Stretching zero-point energy of chlorodifluoroborane

Consider the 3 bonds of chlorodifluoroborane (SMILES FB(F)Cl), leaving out all other motion: 1 is B–Cl (1.748 Å, a = 1.61 Å⁻¹); 2 and 3 are B–F (1.315 Å, a = 2.08 Å⁻¹). With Δrᵢ a bond's extension and aᵢ its Morse parameter, let xᵢ = aᵢΔrᵢ ∈ ℝ, pᵢ = −i∂/∂xᵢ and yᵢ = 1 − exp(−xᵢ). Wilson's kinetic matrix and B3LYP/def2-TZVPP force constants, rounded and without couplings under 0.4%, give symmetric matrices g and f. In cm⁻¹, H = p·gp + y·fy, with

p·gp = 5.22p₁² + 10.5(p₂² + p₃²) − 5.2(p₁p₂ + p₁p₃) − 6.4p₂p₃,
y·fy = 37400y₁² + 42200(y₂² + y₃²) + 7900(y₁y₂ + y₁y₃) + 8600y₂y₃.

Bound its lowest eigenvalue E. All claims are about this model, not about experiment.

Bounds, including any figure marked "at least", are rounded outwards (lower ones down, upper ones up); within lower bounds, ε and d·η/2 are rounded up, and the bonds' energies down, while the full N is shrunk slightly. The percentages below come from the printed numbers.

Uncoupled, each bond would be a Morse oscillator with energy √(gᵢᵢfᵢᵢ) − gᵢᵢ/4, in all 440.541 + 2·663.033 = 1766.607. Since |2gᵢⱼpᵢpⱼ| ≤ ε(gᵢᵢpᵢ² + gⱼⱼpⱼ²) for ε = |gᵢⱼ|/√(gᵢᵢgⱼⱼ), and likewise for f, paying for the cross terms leaves the shares (0.296, 0.343, 0.343) of the gᵢᵢ and (0.8, 0.798, 0.798) of the fᵢᵢ. So E ≥ 214.62 + 2·347.35 = 909.32, and with one quantum in bond 1 the next level is at least 1336.25.

Completing a square with any vector field F(x) gives p·gp ≥ div F − F·g⁻¹F. Take F = N(y − η) for a matrix N with diagonal d, so that div F = Σdᵢ(1 − yᵢ), and put η = f⁻¹d/2. What remains is a quadratic form, and

E ≥ tr N − d·η/2 whenever f − Nᵀg⁻¹N ⪰ 0.

For N = diag(245.4, 438.5, 438.5) that matrix has the pivots 19500, 11900, 38.9, and E ≥ 1122.4 − 2.27. The choice N = √(gf) makes the matrix vanish. Its trace is half the sum of the harmonic frequencies 661.1, 1239.9, 1441.2, which before their rounding is at least 1671.06. It has d = (399.38, 635.84, 635.84) and η = (0.00397, 0.00650, 0.00650), whose unrounded values give d·η/2 ≤ 4.93. A rounded version that passes the test exactly is N = [399.37, −105.5, −105.5; −71.97, 635.83, −84.73; −71.97, −84.73, 635.83], which gives 1666.10.

From above, take the product of exp(−bᵢ(1 − mᵢ)xᵢ + bᵢyᵢ), with b = (84.64, 63.4, 63.4) and means ⟨y⟩ = m = (0.00448, 0.00678, 0.00678). Its energy is 881.11 (kinetic) + 881.05 (variances) + 5.51 (m·fm). Ritz's method multiplies it by polynomials in y. Each distance below is to the best opposite bound, 1666.13 or 1666.44, relative to the anharmonic correction 4.93.

method | bound | distance | time
N diagonal | ≥ 1120.13 | 11100% | 30 ms
N full (9 entries) | ≥ 1666.13 | 6.3% | 2 ms
degree 0 (1 function) | ≤ 1767.7 | 2060% | 20 ms
degree 2 (10 functions) | ≤ 1678.1 | 243% | 20 ms
degree 4 (35 functions) | ≤ 1668.1 | 40% | 20 ms
degree 6 (84 functions) | ≤ 1666.68 | 11% | 20 ms
degree 8 (165 functions) | ≤ 1666.48 | 7.1% | 30 ms
degree 12 (455 functions) | ≤ 1666.44 | 6.3% | 30 ms

Temple's inequality cannot start, since 1336.25 is 330 below the trial energy. So 1666.13 ≤ E ≤ 1666.44 for chlorodifluoroborane, and the uncoupled value is too high by at least 100.

Forcing some entries of N to zero, and maximizing its trace again, shows what the 2 kinds of pair with the largest |NᵢⱼNⱼᵢ| are worth; the loss is the fall in the lower bound. Couplings are relative to the geometric mean of the diagonal, and the correlation of the y's is the Ritz state's.

pairs | bonds | in g | in f | correlation | loss
(1,2) (1,3) | B–Cl, B–F | −0.351 | 0.099 | −0.241 | 250
(2,3) | B–F, B–F | −0.305 | 0.102 | −0.210 | 160

Gaps and ratios use the printed bounds unless stated. Intermediate decimals and uncertified values are each rounded from full precision. The final lower bound is that of the full N, kept to eight decimals. The rounded N that is printed proves less.